Casimir bounds for spins 1/2 on a 10-site fragment of the honeycomb lattice

All 10 sites have spin s = 1/2. H = Σ J Sᵢ·Sⱼ over 10 bonds:
J = 1 on 1–3, 2–4, 3–4, 3–6, 4–7, 5–6, 6–8, 7–9, 8–9, 8–10
Bound E₀, the lowest of its 1024 energies, by splitting H into solvable pieces.

Bounds are rounded outwards (lower ones down, upper ones up). Gaps, the slack and its shares come from the printed numbers.

If H is a sum of pieces, E₀ is at least the sum of their lowest eigenvalues. S(A) sums the spins on the sites A, so S(A)² = Σ s(s+1) + 2Σ Sᵢ·Sⱼ. Two such spins of sizes a and b, coupled to c (written a ⊗ b → c), have S(A)·S(B) = [c(c+1) − a(a+1) − b(b+1)]/2. Images are under (1 5)(2 10)(3 6)(4 8)(7 9).

Minimizing each bond, E₀ ≥ −10×(1/2)×(1/2 + 1) = −7.5. That would need S₃·S(1,4,6) = −3×0.75 = −2.25, below its minimum −1.25.

A star is a site with some of its neighbours. A linear program shares the couplings among stars:
  0.5 S₃·S(1,4,6) ≥ −0.5×(1/2)×(3/2 + 1) = −0.625; likewise S₆·S(3,5,8)
  0.5 S₃·S(1,4) ≥ −0.5×(1/2)×(1 + 1) = −0.5; likewise S₆·S(5,8)
  S₄·S(2,7) ≥ −(1/2)×(1 + 1) = −1; likewise S₈·S(9,10)
  S₇·S₉ ≥ −(1/2)×(1/2 + 1) = −0.75
Pairs in several pieces get their full J: 2×0.5 = 1 on 1–3, 3–4, 3–6 (and pairs equivalent by symmetry). So E₀ ≥ −2×0.625 − 2×0.5 − 2×1 − 0.75 = −5.

Any state's mean energy bounds E₀ from above. A collinear state with 2, 3, 5, 7, 8 down satisfies every bond and gives −10×0.25 = −2.5. In a coupled state Sᵢ acts as gᵢS(A) (projection theorem), with g = 1 at first. Joining A to B adds the energy K times the product S(A)·S(B), where K = Σ J gᵢgⱼ over the bonds between them:
  Align S(2,7) to 1: g = 1/2.
  Align S(9,10) to 1: g = 1/2.
  S₅ with S₆, 1/2 ⊗ 1/2 → 0: product (0 − 0.75 − 0.75)/2 = −0.75, K = 1, energy −0.75.
  S₁ with S₃, 1/2 ⊗ 1/2 → 0: product (0 − 0.75 − 0.75)/2 = −0.75, K = 1, energy −0.75.
  S₈ with S(9,10), 1/2 ⊗ 1 → 1/2: product (0.75 − 0.75 − 2)/2 = −1, K = 2×1×(1/2) = 1, energy −1; g scales by (0.75 − 1)/0.75 = −1/3 and 4/3.
  S(2,7) with S(8,9,10), 1 ⊗ 1/2 → 1/2: product (0.75 − 2 − 0.75)/2 = −1, K = 1×(1/2)×(2/3) = 1/3, energy −1/3; g scales by (2 − 1)/0.75 = 4/3 and −1/3.
  S(2,7,8,9,10) with S₄, 1/2 ⊗ 1/2 → 0: product (0 − 0.75 − 0.75)/2 = −0.75, K = 2×1×(2/3) = 4/3, energy −1.
So E₀ ≤ −2×0.75 − 2×1 − 1/3 = −23/6, with S = 0.

method | certified E₀ | relative gap to −4.3276
10 bonds | ≥ −7.5000 | 73%
+ 18 stars | ≥ −5.0000 | 16%
+ mixtures of S(A)², S(B)², S(A)·S(B) (0.5 s) | ≥ −5.0000 | 16%
SDP, ⟨O†O⟩ ≥ 0 for O linear in the spins (25 moments, <0.1 s) | ≥ −7.5001 | 73%
SDP, O quadratic (355 moments, 0.2 s) | ≥ −4.3363 | 0.20%
collinear | ≤ −2.5000 | 42%
coupled | ≤ −3.8333 | 11%
diagonalization (blocks ≤ 90, <0.1 s) | −4.3277 to −4.3276 | 0

Uncertified ⟨Sᵢ·Sⱼ⟩, averaged over images, in the ground state (coupled state in brackets): −0.629 (−0.750) on 1–3, −0.613 (−0.500) on 2–4, −0.231 (0.000) on 3–4, −0.234 (0.000) on 3–6, −0.270 (−0.500) on 4–7, −0.609 (−0.333) on 7–9. The last split's slack, −4.3276 + 5 = 0.6724, divides among its pieces by how far their means in that state (from unrounded correlations) exceed their minima:
piece | mean | minimum | share with images
S₄·S(2,7) | −0.882 | −1 | 35%
0.5 S₃·S(1,4,6) | −0.547 | −0.625 | 23%
0.5 S₃·S(1,4) | −0.430 | −0.5 | 21%
S₇·S₉ | −0.61 | −0.75 | 21%

Diagonalization finds S = 0 for the ground state. It puts other total spins, led by 1, above −3.9299, so at least 0.3977 higher.